Low levels of a Jaffe halo, bounded by tangent power laws

In the continuum in three dimensions, H = −½∇² + V(r) (ħ = 1, unit mass), with V(r) = −50 ln(1 + 1/r). A level (n,ℓ) has n radial nodes and angular momentum ℓ. Bound (0,0), (0,1), (1,0), (0,2), (1,1), (0,3), (2,0), (1,3) and (3,0), with errors relative to each level's binding energy.

Bounds are rounded outwards (lower ones down, upper ones up). Errors and gaps come from the printed numbers.

Here V′ = 50/(r(1 + r)) is positive, and V″ = −50(1 + 2r)/(r²(1 + r)²). If V is a convex function of h(r), each tangent c + a h lies below V and bounds every level from below, by min–max. Concavity gives upper bounds. Any contact radius t is valid. The tables round the best t, and give the tangent's a and c, the level in the potential a h, and the bound that results. Errors are measured from the middle of the node count's intervals, in the last table.

For h = −1/r, rV″ + 2V′ = 50/(r(1 + r)²) is positive, so V is convex in h. Then a = 50t/(1 + t) and c = 50/(1 + t) − 50 ln(1/t + 1). The Coulomb levels give E ≥ c − 0.5a²/N², with N = n + ℓ + 1. This is best where t³V′ = 50t²/(1 + t) equals N².
level | N | t | a | c | level of a h | lower | error
(0,0) | 1 | 0.152 | 6.597 | −57.87 | −21.76 | −79.7 | 11%
(0,1) | 2 | 0.33 | 12.406 | −32.10 | −19.24 | −51.4 | 6.3%
(1,0) | 2 | 0.33 | 12.406 | −32.10 | −19.24 | −51.4 | 22%
(0,2) | 3 | 0.52 | 17.11 | −20.74 | −16.26 | −37.0 | 4.4%
(1,1) | 3 | 0.52 | 17.11 | −20.74 | −16.26 | −37.0 | 15%
(0,3) | 4 | 0.75 | 21.42857 | −13.793 | −14.349 | −28.15 | 3.3%
(2,0) | 3 | 0.52 | 17.11 | −20.74 | −16.26 | −37.0 | 28%
(1,3) | 5 | 1 | 25.00 | −9.66 | −12.50 | −22.2 | 8.7%
(3,0) | 4 | 0.75 | 21.43 | −13.79 | −14.35 | −28.2 | 33%

For h = r², rV″ − V′ = −50(2 + 3r)/(r(1 + r)²) is negative, so V is concave in h. Then a = 25/(t²(1 + t)) and c = −50 ln(1/t + 1) − 25/(1 + t). The oscillator gives E ≤ c + M√(0.5a), with M = 4n + 2ℓ + 3. This is best where t³V′ = 50t²/(1 + t) equals 0.25M².
level | M | t | a | c | level of a h | upper | error
(0,0) | 3 | 0.24 | 350.0 | −102.27 | 39.69 | −62.5 | 13%
(0,1) | 5 | 0.42 | 99.81 | −78.51 | 35.32 | −43.1 | 11%
(1,0) | 7 | 0.63 | 38.643 | −62.868 | 30.769 | −32.0 | 24%
(0,2) | 7 | 0.63 | 38.643 | −62.868 | 30.769 | −32.0 | 9.7%
(1,1) | 9 | 0.87 | 17.663 | −51.63 | 26.75 | −24.8 | 23%
(0,3) | 9 | 0.87 | 17.663 | −51.63 | 26.75 | −24.8 | 9.0%
(2,0) | 11 | 1.14 | 8.989 | −43.17 | 23.32 | −19.8 | 31%
(1,3) | 13 | 1.43 | 5.031 | −36.80 | 20.62 | −16.1 | 21%
(3,0) | 15 | 1.76 | 2.924 | −31.55 | 18.14 | −13.4 | 37%

For h = ln r, rV″ + V′ = −50/(1 + r)² is negative, so V is concave in h. Then a = 50/(1 + t) and c = −50 ln(t)/(1 + t) − 50 ln(1/t + 1). By scaling, E ≤ c + a[ε − ½ ln(2a)], where ε is a node-count bound for −∇² + ln r.
level | ε | t | a | c | level of a h | upper | error
(0,0) | 1.0444 | 0.188 | 42.088 | −21.838 | −49.329 | −71.16 | 1.3%
(0,1) | 1.6412 | 0.37 | 36.49635 | −29.16657 | −18.39342 | −47.55 | 1.7%
(1,0) | 1.8475 | 0.47 | 34.014 | −31.33 | −8.93 | −40.2 | 4.5%
(0,2) | 2.0134 | 0.57 | 31.847 | −32.758 | −2.027 | −34.78 | 1.9%
(1,1) | 2.151 | 0.67 | 29.94 | −33.67 | 3.14 | −30.5 | 5.3%
(0,3) | 2.2842 | 0.8 | 27.78 | −34.348 | 7.653 | −26.69 | 2.0%
(2,0) | 2.2897 | 0.8 | 27.78 | −34.35 | 7.81 | −26.5 | 8.0%
(1,3) | 2.5798 | 1.18 | 22.94 | −34.49 | 15.30 | −19.1 | 6.4%
(3,0) | 2.5958 | 1.21 | 22.62 | −34.43 | 15.60 | −18.8 | 12%

A validated node count gives the true levels. They are shown with the gap between the best bounds above, the uncertified mean radius, and the local power 1 + rV″/V′ there:
level | E between | envelope gap | ⟨r⟩ | power
(0,0) | −72.110 and −72.109 | 12% | 0.217 | −0.18
(0,1) | −48.352 and −48.351 | 8.0% | 0.399 | −0.29
(1,0) | −42.11 and −42.10 | 27% | 0.542 | −0.35
(0,2) | −35.444 and −35.443 | 6.3% | 0.606 | −0.38
(1,1) | −32.20 and −32.19 | 20% | 0.764 | −0.43
(0,3) | −27.241 and −27.240 | 5.4% | 0.839 | −0.46
(2,0) | −28.82 and −28.81 | 36% | 0.928 | −0.48
(1,3) | −20.42 and −20.41 | 15% | 1.29 | −0.56
(3,0) | −21.27 and −21.26 | 44% | 1.37 | −0.58

Of the eight steps between these levels in order of energy, the envelopes prove (0,0) < (0,1) and (1,0) < (0,2). Convexity in −1/r itself (Baumgartner–Grosse–Martin) puts (1,0) above (0,1), (1,1) above (0,2) and (2,0) above (1,1), in fact by 6.2, 3.2 and 3.4. Concavity in r² puts (1,0) below (0,2) and (1,1) below (0,3), in fact by 6.7 and 5.0.